Effective mass along ∇x from the ground state's density, in an oblique lattice with plane group p1

In the infinite continuum, H = −∇² + (∇²√ρ)/√ρ has ground state √ρ, where

ρ = 1 − 0.35 C₁ − 0.35 C₂ − 0.35 C₃
C₁ = sin x
C₂ = cos y
C₃ = cos(x + y)

The coordinates are the phases of the reciprocal basis vectors, in which ∇² = ∂x² + 0.5∂x∂y + 2∂y². For small k along ∇x the lowest band is φ|k|². Bound φ = m/m*, which is also a mean-field condensate's superfluid fraction at this density.

Bounds are rounded outwards (lower ones down, upper ones up). Percentages come from the printed numbers.

For periodic u, the state √ρ exp(iκ(x + u)) has energy κ²J, where J = ⟨ρ|∇(x + u)|²⟩ is a mean over the cell. The best u is exact to order κ², so φ = min J. Subdividing the cell proves 0.09 ≤ ρ ≤ 1.91, so φ ≥ 0.09. By Cauchy–Schwarz, any conserved current also gives a lower bound. A uniform one gives φ ≥ 1/⟨1/ρ⟩ ≥ 0.70. At fixed x, ρ averages to 1 − 0.35 sin x, so the best u(x) gives the harmonic mean of that, φ ≤ 0.94.

Any u has a residual r = ∇·ρ∇(x + u), and correcting it would lower J by exactly ⟨r (−∇·ρ∇)⁻¹ r⟩. Replacing ρ there by its extremes puts the minimum between J − R/0.09 and J − R/1.91, where R = ⟨r (−∇²)⁻¹ r⟩. These twelve waves are needed, with −∇²f = tf:

wave | t | mean square
f₁ = cos x | 1 | 1/2
f₂ = sin y | 2 | 1/2
f₃ = sin(x + y) | 3.5 | 1/2
f₄ = sin x | 1 | 1/2
f₅ = cos y | 2 | 1/2
f₆ = cos(x − y) | 2.5 | 1/2
f₇ = cos(x + y) | 3.5 | 1/2
f₈ = sin 2x | 4 | 1/2
f₉ = cos(2x + y) | 7 | 1/2
f₁₀ = sin 2y | 8 | 1/2
f₁₁ = sin(x + 2y) | 10 | 1/2
f₁₂ = sin(2x + 2y) | 14 | 1/2

∇x·∇C₁ = f₁, ∇x·∇C₂ = −0.25 f₂ and ∇x·∇C₃ = −1.25 f₃. So u = 0 has r = −0.35 f₁ + 0.0875 f₂ + 0.4375 f₃ and R = 0.35²×(1/2)/1 + 0.0875²×(1/2)/2 + 0.4375²×(1/2)/3.5 ≈ 0.09051, giving −0.01 ≤ φ ≤ 0.96, which gains nothing from below. Next vary u in f₁, f₂ and f₃.

−∇·(C₁∇f₁) = f₈
−∇·(C₂∇f₁) = (3/8) f₆ + (5/8) f₇
−∇·(C₃∇f₁) = −(1/8) f₅ + (9/8) f₉
−∇·(C₁∇f₂) = (7/8) f₆ − (9/8) f₇
−∇·(C₂∇f₂) = 2 f₁₀
−∇·(C₃∇f₂) = (1/8) f₄ + (17/8) f₁₁
−∇·(C₁∇f₃) = (9/8) f₅ − (19/8) f₉
−∇·(C₂∇f₃) = (5/8) f₄ + (23/8) f₁₁
−∇·(C₃∇f₃) = (7/2) f₁₂

With coefficients c₁, c₂ and c₃, J = 1 + 0.35 c₁ − 0.0875 c₂ − 0.4375 c₃ + 0.5 c₁² + c₂² + 1.75 c₃². Near its minimum, u = −0.35 f₁ + 0.04 f₂ + 0.12 f₃ has J ≈ 0.910 and
r = 0.0075 f₂ + 0.0175 f₃ + 0.028 f₄ + 0.0625625 f₅ − 0.0336875 f₆ − 0.0923125 f₇ − 0.1225 f₈ − 0.2375625 f₉ + 0.028 f₁₀ + 0.1505 f₁₁ + 0.147 f₁₂.
Then R ≈ 0.01073 (its largest parts being 38% from f₉, 17% from f₈ and 11% from f₇), so 0.79 ≤ φ ≤ 0.91. The best u has the symmetry of ∇x·∇ρ, and all such waves up to a cutoff give:

symmetrized waves in u | J ≤ | φ ≥ | φ ≤ | width/(1 − φ) | time
8 with t ≤ 3.5 | 0.907 | 0.807 | 0.902 | 88% | 0.9 ms
20 with t ≤ 9 | 0.899 | 0.857 | 0.897 | 37% | 0.7 ms
48 with t ≤ 20 | 0.8937 | 0.8856 | 0.8933 | 7.1% | 5 ms
110 with t ≤ 49 | 0.8924 | 0.8912 | 0.8923 | 1.0% | 2 ms
244 with t ≤ 108.5 | 0.892116 | 0.892024 | 0.892112 | 0.082% | 8 ms
414 with t ≤ 184.5 | 0.8920982 | 0.8920886 | 0.8920977 | 0.0084% | 21 ms

So 1.120953 ≤ m*/m ≤ 1.120965. Second order in ρ − 1 gives 1 − 0.09051, which is provably too high, by about 16% of 1 − φ. Along ∇y, φ lies in [0.866, 0.867], so that direction is heavier.

Changing the modulation gives:

ρ | second order | certified φ
1 − 0.175 C₁ − 0.175 C₂ − 0.175 C₃ | 0.977 | [0.976, 0.977]
1 − 0.35 C₂ − 0.35 C₃ | 0.971 | [0.967, 0.968]
1 − 0.35 C₁ − 0.35 C₃ | 0.911 | [0.901, 0.902]
1 − 0.35 C₁ − 0.35 C₂ | 0.937 | [0.932, 0.933]